Carrying a lower bound's operators from one geometry to the next: 7 electrons in 6 orbitals of AsO at 2.45 Å

AsO, with its nuclei 2.45 Å apart along z. We keep 7 electrons in 6 localized ROHF/def2-TZVP orbitals of the doublet, and freeze the other 34. Filled in the mean field: 1 = px(O), 2 = py(O), 3 = σ(As–O). Half filled: 4 = px(As). Empty: 5 = py(As), 6 = σ*(As–O).

Let a_p and b_p remove an up and a down electron from orbital p, and E_pq = a_p†a_q + b_p†b_q. Then H = Σ h_pq E_pq + ½ Σ (pq|rs) (E_pq E_rs − δ_qr E_ps) is defined by these rounded integrals, with h_pq = h_qp and (pq|rs) = (qp|rs) = (rs|pq). Any others are set to zero. That can drop small repulsion integrals. With that and the rounding, this H is only a model of the active space. Energies are in millihartree.
h11 = −3421, h22 = −3406, h33 = −2500, h44 = −1828, h55 = −1843, h66 = −3160, h14 = 128, h25 = 190, h36 = 626
(11|11) = 755, (11|22) = 676, (11|33) = 346, (11|44) = 204, (11|55) = 208, (11|66) = 616, (22|22) = 744, (22|33) = 346, (22|44) = 202, (22|55) = 212, (22|66) = 612, (33|33) = 412, (33|44) = 325, (33|55) = 324, (33|66) = 380, (44|44) = 400, (44|55) = 346, (44|66) = 240, (55|55) = 383, (55|66) = 245, (66|66) = 625
(12|12) = 36, (13|13) = 11, (14|14) = 7, (16|16) = 32, (23|23) = 11, (25|25) = 13, (26|26) = 32, (34|34) = 19, (35|35) = 21, (36|36) = 111, (45|45) = 22, (46|46) = 7, (56|56) = 7
(11|14) = −53, (11|25) = −64, (11|36) = −180, (22|14) = −45, (22|25) = −73, (22|36) = −178, (33|36) = 3, (44|14) = 16, (44|25) = 16, (44|36) = 60, (55|14) = 11, (55|25) = 18, (55|36) = 56, (66|14) = −36, (66|25) = −51, (66|36) = −161
(12|15) = −5, (12|24) = −4, (13|16) = −15, (13|34) = 5, (13|46) = 4, (14|25) = 8, (14|36) = 23, (15|45) = 2, (16|34) = 2, (16|46) = −3, (23|26) = −15, (23|35) = 6, (23|56) = 5, (24|45) = 2, (25|36) = 31, (26|35) = 2, (26|56) = −4, (34|46) = 11, (35|56) = 11

E₀ is the lowest energy of this finite-basis H for 7 electrons with total spin 1/2. ⟨H⟩ is linear in the moments γ_pq = ⟨E_pq⟩ and Γ(pq|rs) = ⟨E_pq E_rs⟩ − δ_qr γ_ps, the spin-free one- and two-electron reduced density matrices (RDMs). As H is real, we can take the state to be real, with γ_pq = γ_qp and Γ(pq|rs) = Γ(rs|pq) = Γ(qp|sr). Minimizing ⟨H⟩ over all values of the moments that meet a chosen set of necessary conditions is a semidefinite program, and gives a lower bound (the variational 2-RDM method, or bootstrap).

Our operators are the excitations E_pq, the triplet excitations M_pq = √6 b_p†a_q, the singlet pairs S_pq = b_q a_p + b_p a_q, the triplet pairs T_pq = √6 a_q a_p, the hole pairs S† and T†, and c_p = √2 a_p and c†. The square roots only clear fractions. Averaging a state over all directions of its spin leaves γ and Γ unchanged, so we always do so, for trial states too. Then γ and Γ determine the averages of our operators' products.

The N-representability conditions that we impose are:
- Sum rules, two for the number of electrons and one for the total spin: Σ γ_pp = 7, Σ_r Γ(pq|rr) = 6γ_pq and Σ Γ(pq|qp) = −12.
- Box bounds: 0 ≤ γ_pp ≤ 2, 0 ≤ Γ(pp|qq) ≤ 4, and any other γ is within ±1 and Γ within ±2.
- ⟨A†A⟩ ≥ 0 for each single operator A above.
- The square O†O has ⟨O†O⟩ ≥ 0 for every real combination O of the operators in a chosen basis, so that their moment matrix ⟨A†B⟩ is positive semidefinite. It has a block for each type of operator, and the constant 1 counts as type E. Complete blocks give the P (S, T), Q (S†, T†) and G (E, M) conditions.

This H is small enough to diagonalize, so we do that first. To make a trial state, we take the main kets of the exact lowest state, and optimize and round their amplitudes. This trial state, which we don't normalize, gives an upper bound. In its kets, pq creates the singlet pair a_p†b_q† + a_q†b_p†, pp creates a_p†b_p†, and a lone p creates a_p†.
ψ = 50|14 22 33 5⟩ − 43|14 22 36 5⟩ + 26|11 22 33 5⟩ + 24|22 33 45 1⟩ − 15|22 36 45 1⟩ − 11|11 22 36 5⟩ − 11|16 22 34 5⟩ − 9|14 22 35 6⟩ − 4|11 22 35 6⟩ − 4|11 22 66 5⟩ + 4|15 22 66 4⟩ − 3|14 55 66 2⟩ − 3|22 33 44 5⟩ + 3|22 44 66 5⟩ − 2|12 33 55 4⟩ + |11 36 55 2⟩
Its energy is U ≈ −11907.298. The orbitals hold 1.10, 2.00, 1.51, 0.90, 1.00 and 0.49 electrons. By the gap we mean U minus the lower bound, and by a gain or loss a rise or fall of the lower bound. We also solve with complete blocks beforehand, and use that bound and E₀ to judge our progress and decide when to stop.

We start from 36 operators, and add 7 by a quick search that, after each solve, takes the candidate with the highest estimated gain per operator. That gives this basis:
Complete blocks: S†, T†
Block E: 1, E11, E22, E36, E44, E55, E66
The bound is then −12300.

At each step we look for single operators or small groups that would rule out the current minimizer, and shortlist them, mainly by cheap estimates that use ψ. We try each candidate by solving again, and keep the one that raises the bound most per operator. Those that we show or work through are picked afterwards: the winner, and a sample that favours large gains and violations. Choices are made before rounding, and ties or very near ties are broken arbitrarily. Gains, losses and computed bounds follow from the rounded gaps, so a very small gain or loss shows as zero. Moments, matrix entries, weights and other diagnostics are each rounded from unrounded values, so they can disagree in the last digits, or show as zero when small. Numbers are computed in floating point unless they are called proved. Proved bounds are rounded outwards, and the windows between them come from the printed numbers, as do percentages. By the minimizer we mean the optimal moments, taken near their analytic centre if they aren't unique.

The dual solution is a certificate: it writes ⟨H⟩ as the bound plus nonnegative terms, such as weighted squares. A term's slack is its value in ψ, so the slacks add up to the gap and show where the bound, or ψ, falls short. In a tight certificate, an operator's square can therefore have a large weight only if the operator nearly annihilates ψ. A certificate's split into squares isn't unique, so squares that we quote in different places can come from different splits.

Step 1. The gap is 393. We try 14 candidates.
As a check, we then solve for each operator not yet in block E, with these gains: E12 → 0; E13 → 0; E14 → 43; E15 → 0; E16 → 0; E21 → 0; E23 → 0; E24 → 0; E25 → 100; E26 → 0; E31 → 0; E32 → 0; E33 → 0; E34 → 0; E35 → 0; E41 → 37; E42 → 0; E43 → 0; E45 → 0; E46 → 0; E51 → 0; E52 → 74; E53 → 0; E54 → 0; E56 → 0; E61 → 0; E62 → 0; E63 → 51; E64 → 0; E65 → 0.
The best of these is also the best of our candidates. We keep E25, which moves an electron from py(As) to py(O). Since E25 puts an electron into the nearly full py(O), it nearly annihilates ψ, and its square averages to only 0.0033 there. The new certificate has E25 in the square of E11 + 0.87 E22 + 0.7 E66 − 0.34 E25 − 2.93 + …, with weight 133, and its cross terms with E25 supply −64 of the coefficient −102 of Γ(25|66) in ⟨H⟩.

In tables, O combines the new operators, and perhaps some already in the basis, so that its square has a negative average at the minimizer.

Steps 2 to 7, showing only what we keep:
step | gap | add | O | ⟨O†O⟩ | in ψ | gain
2 | 292.7 | E63 | E36 + E63 − 0.9 E66 + 0.8 E44 | −3.0 | 1.9 | 116.1
3 | 176.6 | E14 | E14 − E66 + 0.9 E44 + 0.8 E36 | −1.9 | 1.0 | 87.4
4 | 89.2 | E52 | E55 + 0.9 E36 − 0.5 E66 + 0.4 E52 + 0.2 E63 | −0.13 | 0.23 | 16.8
5 | 72.4 | E41 | E44 + 0.9 E36 − 0.8 E66 + 0.5 E41 | −0.12 | 0.39 | 9.3
6 | 63.1 | S34, S46 | S46 + 0.8 S34 | −0.84 | 0.075 | 5.9
7 | 57.2 | S35, S56 | S56 + 0.8 S35 | −0.95 | 0.082 | 7.5

Step 8. The gap is 49.7. We try 28 candidates, and show 7.
Slack in each block or other part of the certificate, leaving out any that rounds to zero: single operators 4, E 13, S 1, S† 22, T† 10.
Terms with most slack, taking at most one from each block: the square of S55† + 0.98 S44† + 0.87 S66† + 0.84 S11† + … with weight 4.5 has 11; the square of E11 + 0.99 E22 + 0.86 E66 − 3.65 + … with weight 166 has 11; the square of T34† + 0.98 T13† + 0.9 T46† + 0.58 T16† with weight 2.2 has 2.9.
Gains from some candidates: E26 and E65 → 2.0; M15 and M24 → 1.7; S13 → 0.5; S14 and S66 → 1.1; S36, S55 and S66 → 2.1; S44 and S66 → 2.3; S55 and S66 → 2.0.
A larger group can help where its members can't. So when progress is slow, we may also add many of a block's operators at once, and repeatedly drop those that the certificate needs least. Of the groups along the way that are small enough for one step (never over 14) and keep over 15% of the gain that the pruning starts with, we take the one that gains most per operator. Blocks that are hardly violated or lack fewer than four operators are left out. A dash means that the operators added gain too little to be worth pruning, or that pruning left no such group.
block | lowest eigenvalue if complete | missing operators | gain from all | group left by pruning | its gain | per operator
E | −0.76 | 25 | 17.2 | E13, E23, E33, E34, E35, E43, E46, E53, E56 | 11.4 | 1.3
M | −2.4 | 36 | 13.4 | M14, M25, M33, M36, M43, M46, M53, M56, M63, M64, M65 | 7.0 | 0.64
S | −1.7 | 17 | 15.0 | S33, S36, S44, S55, S66 | 11.9 | 2.4
We keep S33, S36, S44, S55 and S66.

With 14 operators added, the gap is 37.8. We stop here, and accept this gap against the 23.48 that complete blocks would leave. We try removing each operator in turn, and drop T15†, T16†, T24†, T34† and T35†, which add little. The gap is then 39.9.

The sum-of-squares certificate for the conditions that we chose, rounded to rational numbers and verified in exact arithmetic, proves E₀ ≥ −11947.2. These are some of its main squares:
weight | operator | slack
164 | E11 + 0.97 E22 + 0.86 E66 − 3.49 + … | 9.2
21 | S13† − 0.71 S16† + 0.24 S34† + 0.23 S46† | 1.9
10 | S36 + 0.69 S33 + 0.49 S66 + 0.23 S55 | 0.3
9.0 | S36† − 0.49 S66† + 0.48 S44† + 0.45 S55† + … | 0.7
To see why S16† and S13† go together, note that S16†|14 22 33 5⟩ = −S13†|14 22 36 5⟩. These kets have amplitudes 50 and −43 in ψ, so they cancel in S16† − 1.2 S13†. Its square averages to 0.10 in ψ, against 0.46 for S16† alone.
The operator S36 + 0.5 S33 takes an electron from the combination of orbitals φ6 + 0.5φ3 (where φ_p is orbital p), which holds only 0.23 electrons. So its square averages to only 0.056 in ψ, against 0.80 for S36 alone.
The operator S36† − 0.5 S66† puts an electron into the combination of orbitals φ3 − 0.5φ6, which already holds 1.77 electrons. So its square averages to only 0.056 in ψ, against 0.80 for S36† alone.

With the trial state, we have proved −11947.2 ≤ E₀ ≤ −11907.2, a window of 40.0. Our earlier diagonalization gave E₀ ≈ −11910.3, so the lower bound is off by 36.9 and the upper by 3.1.

The next geometry: 7 electrons in 6 orbitals of AsO at 1.58 Å. The orbitals are now 1 = πx(As–O), 2 = πy(As–O), 3 = σ(As–O), 4 = πx*(As–O), 5 = πy*(As–O), 6 = σ*(As–O). We number each geometry's orbitals to match the last as well as we can, by their names, integrals and mean-field density, and carry each operator over by those numbers. H now has these integrals:
h11 = −3706, h22 = −3566, h33 = −4550, h44 = −2233, h55 = −2537, h66 = −2651, h14 = 475, h25 = 649, h36 = 642
(11|11) = 635, (11|22) = 547, (11|33) = 630, (11|44) = 331, (11|55) = 378, (11|66) = 445, (22|22) = 569, (22|33) = 602, (22|44) = 314, (22|55) = 397, (22|66) = 433, (33|33) = 836, (33|44) = 355, (33|55) = 420, (33|66) = 540, (44|44) = 372, (44|55) = 333, (44|66) = 339, (55|55) = 384, (55|66) = 368, (66|66) = 427
(12|12) = 26, (13|13) = 77, (14|14) = 68, (15|15) = 10, (16|16) = 24, (23|23) = 74, (24|24) = 7, (25|25) = 113, (26|26) = 25, (34|34) = 9, (35|35) = 16, (36|36) = 122, (45|45) = 18, (46|46) = 18, (56|56) = 24
(11|14) = −127, (11|25) = −144, (11|36) = −136, (22|14) = −95, (22|25) = −140, (22|36) = −116, (33|14) = −99, (33|25) = −130, (33|36) = −166, (44|14) = 18, (44|25) = 9, (44|36) = 5, (55|14) = −17, (55|25) = −21, (55|36) = −26, (66|14) = −37, (66|25) = −50, (66|36) = −66
(12|15) = −11, (12|24) = −6, (12|45) = 10, (13|16) = −15, (13|34) = −15, (13|46) = 24, (14|25) = 72, (14|36) = 68, (15|24) = 8, (15|45) = 2, (16|34) = 13, (16|46) = 2, (23|26) = −9, (23|35) = −21, (23|56) = 32, (24|45) = 5, (25|36) = 89, (26|35) = 17, (26|56) = 3, (35|56) = −3

As before, we first diagonalize H, solve with complete blocks, and make a trial state:
ψ = 100|11 22 33 4⟩ − 17|11 33 55 4⟩ + 8|11 25 33 4⟩ + 8|25 33 44 1⟩ − 6|22 33 44 1⟩ − 5|11 22 66 4⟩ + 4|11 33 45 2⟩ − 4|33 44 55 1⟩ − 3|11 25 36 4⟩ + 3|22 36 44 1⟩ + 2|11 23 56 4⟩ − 2|11 33 66 4⟩ − 2|12 33 44 5⟩ − 2|22 33 66 4⟩ + |11 36 55 4⟩ + |11 55 66 4⟩ − |13 22 44 6⟩ − |25 36 44 1⟩
Its energy is U ≈ −15215.591, and its correlation energy, counted from its first ket, is 57. The orbitals hold 1.98, 1.91, 1.99, 1.02, 0.09 and 0.02 electrons, each rounded separately.

With the same 52 operators, the bound is −15256.8 and the gap is 41.2. This is what removing some of them would lose, for the last H and for this one:
operator | loss before | loss now
E36 | 358 | 223.2
S44 | 8.5 | 9.1
S55 | 8.4 | 24.3
S11† | 241.8 | 382
S12† | 42.0 | 90.1
S26† | 71.8 | 128.2
S44† | 11.9 | 42.0
T14† | 7.6 | 51.3

If a square averages to −v at the minimizer, forcing it up to zero should raise the bound by about kv²/2, where k is its stiffness. A new operator often gains more than that, since it allows other squares too. One extra solve gives the stiffness of every square: 1/k = gᵀ(∇²Φ)⁻¹g, where g is the gradient of that average with respect to the independent moments, and Φ = −μ Σ log det is the interior-point solver's barrier, summed over the blocks and scalar inequalities, at the central path's point with μ = gap/200.

Step 1. The gap is 41.2. We try 18 candidates, and show 8.
Terms with most slack: the square of S22† + 0.92 S33† + 0.82 S36† + 0.81 S11† + … with weight 12 has 9; the square of E36 + 0.97 E14 + 0.96 E44 + 0.88 E25 + … with weight 82 has 9.
add | lowest eigenvector of the enlarged matrix | eigenvalue −v | eigenvector's square in ψ | k | kv²/2 | gain
E26, E56 | 0.7 E56 + 0.7 E26 | −0.39 | 0.012 | 75 | 5.7 | 2.9
E26, E56, E65 | 0.7 E26 + 0.6 E56 + 0.3 E65 | −0.48 | 0.020 | 82 | 9.4 | 5.3
S22 | 0.7 S55 + 0.7 S66 + 0.2 S22 + 0.04 S33 + … | −0.19 | 0.031 | 220 | 4.0 | 4.3
S23 | S56 − 0.2 S35 + 0.1 S23 | −0.029 | 0.012 | 1500 | 0.6 | 1.1
S25 | 0.8 S66 + 0.6 S25 + 0.2 S55 + 0.05 S36 + … | −0.56 | 0.014 | 41 | 6.4 | 4.2
S26 | 0.7 S26 + 0.7 S56 − 0.04 S35 | −0.41 | 0.008 | 79 | 6.6 | 3.2
T15†, T24† | 0.7 T15† + 0.6 T24† + 0.2 T45† + 0.05 T12† | −0.38 | 0.055 | 77 | 5.6 | 7.3
T35† | 0.8 T35† + 0.4 T26† + 0.4 T23† − 0.03 T56† | −0.12 | 0.033 | 410 | 3.0 | 5.0
We keep T35†, which puts a triplet pair into σ(As–O) and πy*(As–O). Since T35† puts an electron into the nearly full σ(As–O), it nearly annihilates ψ, and its square averages to only 0.036 there. The new certificate has T35† in the square of T35† + 0.32 T26† + 0.1 T23† + …, with weight 118.

Step 2. The gap is 36.2. We try 18 candidates.
Slack by part: single operators 5.1, E 9.2, S 2.3, S† 17.8, T† 1.8.
As a check, we then solve for each operator not yet in block S, with these gains: S11 → 1.5; S12 → 0.0; S13 → 0.0; S14 → 1.1; S15 → 0.0; S16 → 0.7; S22 → 3.8; S23 → 0.1; S24 → 0.0; S25 → 3.6; S26 → 3.3; S45 → 0.0.
And for each not yet in block T†: T15† → 1.3; T16† → 0.1; T24† → 1.7; T34† → 1.5.
The best of these is also the best of our candidates. We keep S22, which takes a singlet pair from πy(As–O). Note that S55|11 33 55 4⟩ = S22|11 22 33 4⟩. These kets have amplitudes −17 and 100 in ψ, so they cancel in S55 + 0.17 S22. Its square averages to 0.010 in ψ, against 0.11 for S55 alone. The new certificate has S22 in the square of S66 + 0.69 S55 + 0.19 S22 + 0.17 S44 + …, with weight 22, and its cross terms with S22 supply 16 of the coefficient 25 of Γ(26|26) in ⟨H⟩.

Step 3. The gap is 32.4. We try 17 candidates, and show 7.
add | eigenvector | −v | in ψ | k | kv²/2 | gain
S11 | 0.9 S66 + 0.2 S55 + 0.2 S11 + 0.2 S44 + … | −0.11 | 0.10 | 220 | 1.3 | 2.7
S16 | 0.7 S16 + 0.7 S46 + … | −0.13 | 0.011 | 110 | 0.9 | 0.7
S25 | 0.8 S66 + 0.6 S25 + 0.2 S55 + 0.06 S22 + … | −0.44 | 0.024 | 28 | 2.7 | 2.5
S26 | 0.7 S56 + 0.7 S26 + 0.05 S35 | −0.41 | 0.008 | 130 | 11 | 3.1
T26, T56 | 0.7 T26 − 0.7 T56 | −0.36 | 0.027 | 90 | 5.8 | 2.6
T24† | 0.8 T12† + 0.6 T24† + 0.1 T45† | −0.092 | 0.036 | 170 | 0.7 | 1.2
T34† | 0.7 T34† + 0.7 T13† + … | −0.047 | 0.0068 | 690 | 0.8 | 1.5
We keep S26, which takes a singlet pair from πy(As–O) and σ*(As–O). The new certificate has S26 in the square of S26 + 0.88 S56 − 0.11 S35, with weight 5.5.

Steps 4 to 8, showing only what we keep:
step | gap | add | O | ⟨O†O⟩ | in ψ | gain
4 | 29.26 | T15†, T24† | T15† + T24† | −0.47 | 0.020 | 5.86
5 | 23.40 | S25 | S66 + 0.9 S25 | −0.58 | 0.050 | 2.15
6 | 21.25 | T16†, T34† | T34† + 0.6 T16† | −0.076 | 0.0092 | 3.11
7 | 18.14 | S14 | S66 + 0.4 S14 | −0.15 | 0.17 | 1.55
8 | 16.59 | S16 | S16 + 0.9 S46 | −0.18 | 0.020 | 0.80

With 10 operators added, the gap is 15.79. We stop here to keep the program small. We try removing each operator in turn, and drop E66, S34 and S35, which add little. The gap is then 16.03.

The sum-of-squares certificate for the conditions that we chose, rounded to rational numbers and verified in exact arithmetic, proves E₀ ≥ −15231.62. These are some of its main squares:
weight | operator | slack
224 | E36 + 0.51 E25 + 0.39 E14 + 0.32 E44 + … | 1.7
145 | S33† − 0.33 S36† + 0.13 S11† + 0.13 S22† + … | 1.0
57 | E25 + 0.57 E14 − 0.51 E11 + 1.47 + … | 0.5
46 | S22† − 0.46 S25† + 0.16 S55† + 0.04 S66† + … | 0.2
Note that S22†|11 33 55 4⟩ = S55†|11 22 33 4⟩. These kets have amplitudes −17 and 100 in ψ, so they cancel in S22† + 0.17 S55†. Its square averages to 0.012 in ψ, against 0.12 for S22† alone.

With the trial state, we have proved −15231.62 ≤ E₀ ≤ −15215.59, a window of 16.03, or 28% of ψ's correlation energy. Our earlier diagonalization gave E₀ ≈ −15216.60, so the lower bound is off by 15.02 and the upper by 1.01.

Here is a summary, with the gap that each H has if we give it the final basis, or complete blocks:
distance in Å | gap at first | added | dropped | kept | gap then | with the final basis | with complete blocks
2.45 | 393 | 14 | 5 | 52 | 39.9 | 447 | 23.48
1.58 | 41.2 | 10 | 3 | 59 | 16.03 | 16.03 | 7.59